A donor in a parabolic dot and a magnetic field

The confinement has ω_x = 0.1, ω_y = 0.1 and ω_z = 0.1, and B = 0.25 lies along z. In effective atomic units and without spin, H = ½(p + A)² + 0.005x² + 0.005y² + 0.005z² − 1/r, with A = (−0.125y, 0.125x, 0). Enclose E, the lowest level with L_z = m = −3 and even parity under z → −z, in the 3D continuum.

Bounds, including intermediate ones, are rounded outwards (lower ones down, upper ones up). Gaps and percentages come from the printed numbers.

In this sector H = H₀ − 1/r with H₀ = ½p² + 0.0128125ρ² + 0.005z² − 0.375, where ρ² = x² + y². Its transverse frequency is 0.16008. Its spectrum in the sector starts at E₀ = 4·0.16008 + 0.5·0.1 − 0.375 ≈ 0.3153.

Dropping the harmonic terms leaves the Coulomb level n = 4, so E ≥ −1/32 − 0.375. By the diamagnetic inequality, 0.46(p + A)² − 1/r ≥ −0.5/0.92. The rest of H is at least 0.1041, so E ≥ −0.4394. The tangent 0.0128125ρ² ≥ 0.4288 − 3.58875/ρ² turns |m| = 3 into 1.35 and n into 2.35, so dropping the well in z, E ≥ −0.0368. Giving 0.135p² to the attraction puts its level n = 4 at −0.03125/0.27. Then H₀ − 0.135p² starts at 0.69031·√0.73 − 0.375 ≥ 0.2148. Together, E ≥ 0.0990. From above, the trial function r³ e^(−λr) with nℓ = 4f has ⟨H⟩ = 0.5λ² − 0.25λ − 0.375 + 0.26875/λ², and λ = 0.93 gives E ≤ 0.1357.

To prove E ≥ ε, show that H − ε has no negative eigenvalue. For a share t of the kinetic energy, write H − ε = [t(p² + λ²)/2 − 1/r] + W. The bracket is diagonal in the Sturmians, which are Coulomb functions with the common exponent λ and ⟨1/r⟩ = 1. Its entries are tλn − 1, with n = radial nodes + ℓ + 1, so only the first few are negative. If W ≥ 0, then W ≥ WP(PWP)⁻¹PW for any projector P (Aronszajn), and with P on a few Sturmians that leaves a finite matrix. For one function φ, with w = ⟨s, Wφ⟩ on each Sturmian s, the determinant changes sign, so that one negative eigenvalue is lifted, if ⟨φ, Wφ⟩ + Σw²/(tλn − 1) < 0. Sturmians left out of a table have w = 0.

Take t = 0.2425, λ = 1 and ε = 0.1045. Then H₀ − 0.12125p² starts at 0.69031·√0.7575 − 0.375 ≥ 0.22580. That is at least ε + tλ²/2 = 0.22575, so W ≥ 0. For the single Sturmian φ with nℓ = 4f,
  Wφ = [3.03/r − 0.9795 + 0.0128125ρ² + 0.005z²]φ.
The table has each operator's element between s and φ at λ = 1. By scaling, w is their sum with the weights −0.9795, 0.0128125 and 0.005, plus 3.03 for s = φ.
s (nℓ) | overlap | ρ² | z² | w | tλn − 1 | w²/(tλn − 1)
4f | 4 | 80 | 10 | 0.18700 | −0.03 | −1.1656
5f | −√2 | −60√2 | −15√2/2 | 0.24501 | 0.2125 | 0.28249
6f | 0 | 40 | 5 | 0.53750 | 0.455 | 0.63496
6h | 0 | −8√5 | 8√5 | −0.13975 | 0.455 | 0.042923
7f | 0 | −4√30/3 | −√30/6 | −0.098134 | 0.6975 | 0.013807
7h | 0 | 4√15/3 | −4√15/3 | 0.040344 | 0.6975 | 0.0023335
The last column and ⟨φ, Wφ⟩ = 0.18700 add up to −0.0021 < 0. That lifts the bracket's only negative entry, so E ≥ 0.1045.

Now P takes all Sturmians with n ≤ N. The upper bound is Rayleigh–Ritz's in the same shells, with its own λ, and both are checked in interval arithmetic.
N | functions | λ | t | lower | upper | gap/binding | seconds, given λ
4 | 1 | 1 | 0.2425 | 0.1045 | 0.137 | 0.15 | 0.01
5 | 2 | 1.3 | 0.1744 | 0.1048 | 0.1152 | 0.050 | 0.01
6 | 4 | 1.1 | 0.2162 | 0.10534 | 0.1085 | 0.015 | 0.01
8 | 9 | 1.1 | 0.216 | 0.105483 | 0.10583 | 0.0017 | 0.02
10 | 16 | 1.5 | 0.1414 | 0.105513 | 0.105552 | 1.9e-4 | 0.02
13 | 30 | 1.5 | 0.1414 | 0.1055292 | 0.10553269 | 1.7e-5 | 0.02
17 | 56 | 2 | 0.089 | 0.1055322820 | 0.1055322911 | 4.3e-8 | 0.01
With E₀ ≈ 0.31531242374, the binding energy obeys 0.2097801326 ≤ E₀ − E ≤ 0.2097801418, and relative gaps use its lower end. The earlier lower bounds fall short of the best upper one by 244% (free atom), 260% (diamagnetic inequality), 68% (tangent), 3.1% (shared kinetic energy) and 0.49% (one-function projection). For a host like ZnSe (mass 0.16, permittivity 9) the energy unit is 53.8 meV, so this level lies about 11.3 meV below E₀ at 18.6 T.

Keeping only the lowest angular momenta, at N = 13 and the same λ, with t searched afresh:
max ℓ | its weight in ψ at N = 17 (uncertified) | lower | upper
3 | 0.98845 | 0.10534 | 0.1087
5 | 0.01137 | 0.105515 | 0.105623
7 | 1.7e-4 | 0.1055266 | 0.1055348
9 | 2.6e-6 | 0.1055291 | 0.10553273

The best Ritz function's moments (uncertified), with the first trial's in brackets, are ⟨1/r⟩ ≈ 0.220 (0.233), ⟨ρ²⟩ ≈ 21.6 (23.1) and ⟨z²⟩ ≈ 3.75 (2.89).

Varying a factor on the confining frequencies:
factor | E₀ | binding at least | at most
0.3 | 0.1542 | 0.17888 | 0.17889
0.7 | 0.2331 | 0.19612 | 0.19613
1 | 0.3153 | 0.20978 | 0.20979
1.4 | 0.4457 | 0.22870 | 0.22871

The sector's lowest level of H + gρ² is concave in g, and its slope is the mean ⟨ρ²⟩. So the chords between lower bounds at ±g and E ≤ 0.1055322911 enclose that mean.
g | lower at g | lower at −g | mean ≥ | ≤
0.004 | 0.1865260058 | 0.0119872581 | 20.2 | 23.4
0.0004 | 0.1141053244 | 0.0968372370 | 21.43 | 21.74
0.00004 | 0.1063949873 | 0.1046683569 | 21.567 | 21.599
The magnetic moment is −dE/dB = 1.5 − 0.0625⟨ρ²⟩, so it lies between 0.1500 and 0.1521.